Borromean windows of AAABC and its parts, in soft-core wells

Particles move in the three-dimensional continuum at zero total momentum, with H = Σkᵢpᵢ² + gΣxᵢⱼ v(rᵢⱼ), p = −i∇ and v(r) = 1.5 exp(−(r/0.7)²) − exp(−r²). Here k = ħ²/2m is 1 for A, 1/5 for B and 1/5 for C, and x is 0.83 for AA, 1 for AB, 1 for AC and 0.17 for BC. Like particles are bosons. For AAA, AAB, AAC, ABC, AAAB, AAAC, AABC and AAABC, numbered as written, bound the critical g above which H has negative spectrum. Which can be bound while none of their parts is?

Bounds are rounded outwards (lower ones down, upper ones up), which can only narrow a proved window. The table's ratios come from the printed bounds, and are also rounded outwards.

Counting nodes at zero energy shows that p² + gv first binds at g₀ ∈ [7.2314, 7.2315]. So a pair binds at g₀(kᵢ + kⱼ)/x, which is in [17.425, 17.426] for AA, [8.677, 8.678] for AB, [8.677, 8.678] for AC and [17.015, 17.016] for BC.
If the kinetic energy T is at least Σaᵢⱼpᵢⱼ², with each pᵢⱼ conjugate to rᵢⱼ, then H ≥ 0 for g ≤ g₀ min(a/x). The naive shares (kᵢ + kⱼ)/(number of bodies − 1) drop each pair's overall motion, and Hall and Post's (kᵢ + kⱼ)(mᵢ + mⱼ)/Σm do not. Better still, take a simplex with squared edges Dᵢⱼ, put (Dⱼₗ − Dᵢₗ)/2Dᵢⱼ of each spectator's pₗ into pᵢⱼ, match T whenever pᵢ = −pⱼ and the rest vanish, and tune D until a is nearly proportional to x. Shares and their equations are exact rationals, used unrounded, and decimals of a/x are rounded down. In the other direction, a trial state has negative energy above g = ⟨T⟩/⟨−Σxv⟩.

AAA. For AA, the naive a/x = 1.204 gives 8.706, and Hall and Post's 1.606 gives 11.613.

AAB. For AA and AB, the naive a/x = (1.204, 3/5) gives 4.338, and Hall and Post's (0.6884, 36/35) gives 4.978. Edges D₁₂ = 19 and D₁₃ = 12 give p₁₂ = (p₁ − p₂)/2 and p₁₃ = (p₁ − p₃)/2 − (7/24)p₂. Matching needs
a₁₂ + 1.2535 a₁₃ ≈ 2
(1/4) a₁₂ + 1.0434 a₁₃ ≈ 1.2
so T ≈ 0.7981 p₁₂² + 0.9589 (p₁₃² + p₂₃²). Now a/x ≥ (0.9615, 0.9588), and nothing binds up to 6.933.

AAC. For AA and AC, the naive a/x = (1.204, 3/5) gives 4.338, and Hall and Post's (0.6884, 36/35) gives 4.978. Edges D₁₂ = 19 and D₁₃ = 12 give p₁₂ = (p₁ − p₂)/2 and p₁₃ = (p₁ − p₃)/2 − (7/24)p₂. Matching needs
a₁₂ + 1.2535 a₁₃ ≈ 2
(1/4) a₁₂ + 1.0434 a₁₃ ≈ 1.2
so T ≈ 0.7981 p₁₂² + 0.9589 (p₁₃² + p₂₃²). Now a/x ≥ (0.9615, 0.9588), and nothing binds up to 6.933.

ABC. For AB, AC and BC, the naive a/x = (3/5, 3/5, 20/17) gives 4.338, and Hall and Post's (0.6545, 0.6545, 2.139) gives 4.732. Edges D₁₂ = 31, D₁₃ = 31 and D₂₃ = 24 give p₁₂ = (p₁ − p₂)/2 − (7/62)p₃, p₁₃ = (p₁ − p₃)/2 − (7/62)p₂ and p₂₃ = (p₂ − p₃)/2. Matching needs
a₁₂ + 0.3757 a₁₃ + (1/4) a₂₃ ≈ 1.2
0.3757 a₁₂ + a₁₃ + (1/4) a₂₃ ≈ 1.2
0.1498 a₁₂ + 0.1498 a₁₃ + a₂₃ ≈ 0.4
so T = 0.84568 p₁₂² + 0.84568 p₁₃² + 0.14656 p₂₃². Now a/x ≥ (0.8456, 0.8456, 0.8621), and nothing binds up to 6.114.

AAAB. For AA and AB, the naive a/x = (0.8032, 2/5) gives 2.892, and Hall and Post's (0.6024, 9/10) gives 4.356. Edges D₁₂ = 46 and D₁₄ = 29 give p₁₂ = (p₁ − p₂)/2 and p₁₄ = (p₁ − p₄)/2 − (17/58)(p₂ + p₃). Matching needs
(3/2) a₁₂ + 1.2580 a₁₄ ≈ 2
(1/2) a₁₂ + 1.0856 a₁₄ ≈ 1.2
so T ≈ 0.6620 (p₁₂² + p₁₃² + p₂₃²) + 0.8005 (p₁₄² + p₂₄² + p₃₄²). Now a/x ≥ (0.7975, 0.8004), and nothing binds up to 5.767.

AAAC. For AA and AC, the naive a/x = (0.8032, 2/5) gives 2.892, and Hall and Post's (0.6024, 9/10) gives 4.356. Edges D₁₂ = 46 and D₁₄ = 29 give p₁₂ = (p₁ − p₂)/2 and p₁₄ = (p₁ − p₄)/2 − (17/58)(p₂ + p₃). Matching needs
(3/2) a₁₂ + 1.2580 a₁₄ ≈ 2
(1/2) a₁₂ + 1.0856 a₁₄ ≈ 1.2
so T ≈ 0.6620 (p₁₂² + p₁₃² + p₂₃²) + 0.8005 (p₁₄² + p₂₄² + p₃₄²). Now a/x ≥ (0.7975, 0.8004), and nothing binds up to 5.767.

AABC. For AA, AB, AC and BC, the naive a/x = (0.8032, 2/5, 2/5, 0.7843) gives 2.892, and Hall and Post's (0.4016, 3/5, 3/5, 1.960) gives 2.904. Edges D₁₂ = 79, D₁₃ = 54, D₁₄ = 54 and D₃₄ = 35 give p₁₂ = (p₁ − p₂)/2, p₁₃ = (p₁ − p₃)/2 − (25/108)p₂ − (19/108)p₄, p₁₄ = (p₁ − p₄)/2 − (25/108)p₂ − (19/108)p₃ and p₃₄ = (p₃ − p₄)/2. Matching needs
a₁₂ + 1.0701 a₁₃ + 1.0701 a₁₄ ≈ 2
(1/4) a₁₂ + 1.0721 a₁₃ + 0.4600 a₁₄ + (1/4) a₃₄ ≈ 1.2
(1/4) a₁₂ + 0.4600 a₁₃ + 1.0721 a₁₄ + (1/4) a₃₄ ≈ 1.2
0.2100 a₁₃ + 0.2100 a₁₄ + a₃₄ ≈ 0.4
so T ≈ 0.5603 p₁₂² + 0.6727 (p₁₃² + p₂₃²) + 0.6727 (p₁₄² + p₂₄²) + 0.1174 p₃₄². Now a/x ≥ (0.6750, 0.6726, 0.6726, 0.6906), and nothing binds up to 4.863.

AAABC. For AA, AB, AC and BC, the naive a/x = (0.6024, 3/10, 3/10, 10/17) gives 2.169, and Hall and Post's (0.3707, 0.5538, 0.5538, 1.809) gives 2.680. Edges D₁₂ = 106, D₁₄ = 71, D₁₅ = 71 and D₄₅ = 42 give p₁₂ = (p₁ − p₂)/2, p₁₄ = (p₁ − p₄)/2 − (35/142)(p₂ + p₃) − (29/142)p₅, p₁₅ = (p₁ − p₅)/2 − (35/142)(p₂ + p₃) − (29/142)p₄ and p₄₅ = (p₄ − p₅)/2. Matching needs
(3/2) a₁₂ + 1.1145 a₁₄ + 1.1145 a₁₅ ≈ 2
(1/2) a₁₂ + 1.1285 a₁₄ + 0.4995 a₁₅ + (1/4) a₄₅ ≈ 1.2
(1/2) a₁₂ + 0.4995 a₁₄ + 1.1285 a₁₅ + (1/4) a₄₅ ≈ 1.2
0.2624 a₁₄ + 0.2624 a₁₅ + a₄₅ ≈ 0.4
so T ≈ 0.4792 (p₁₂² + p₁₃² + p₂₃²) + 0.5748 (p₁₄² + p₂₄² + p₃₄²) + 0.5748 (p₁₅² + p₂₅² + p₃₅²) + 0.09828 p₄₅². Now a/x ≥ (0.5773, 0.5748, 0.5748, 0.5780), and nothing binds up to 4.156.

Sums of correlated Gaussians (their number and time in brackets) give upper bounds. The last column is the critical g relative to the g at which one of the cluster's pairs first binds, so it is at most 1.
cluster | critical g ≥ | ≤, small basis | ≤, large basis | ratio
AAA | 11.613 | 13.954 (8, 0.2 s) | 13.877 (32, 2.3 s) | [0.666, 0.797]
AAB | 6.933 | 8.238 (8, 0.1 s) | 8.112 (32, 1.0 s) | [0.798, 0.935]
AAC | 6.933 | 8.238 (8, 0.1 s) | 8.112 (32, 1.1 s) | [0.798, 0.935]
ABC | 6.114 | 7.421 (8, 0.1 s) | 7.294 (32, 0.5 s) | [0.704, 0.841]
AAAB | 5.767 | 7.342 (6, 0.3 s) | 7.234 (28, 4.0 s) | [0.664, 0.834]
AAAC | 5.767 | 7.342 (6, 0.2 s) | 7.234 (28, 3.3 s) | [0.664, 0.834]
AABC | 4.863 | 6.220 (10, 0.2 s) | 6.135 (48, 3.5 s) | [0.560, 0.708]
AAABC | 4.156 | 5.548 (6, 0.4 s) | 5.396 (28, 7.1 s) | [0.478, 0.622]
AAA is bound with no bound part for 13.877 < g ≤ 17.425. AAB is bound with no bound part for 8.112 < g ≤ 8.677. AAC is bound with no bound part for 8.112 < g ≤ 8.677. ABC is bound with no bound part for 7.294 < g ≤ 8.677. AAAB has negative spectrum before any pair does, but AAB is only excluded up to 6.933, so which of them binds first is undecided. AAAC has negative spectrum before any pair does, but AAC is only excluded up to 6.933, so which of them binds first is undecided. AABC has negative spectrum before any pair does, but ABC is only excluded up to 6.114, so which of them binds first is undecided. AAABC has negative spectrum before any pair does, but AABC is only excluded up to 4.863, so which of them binds first is undecided.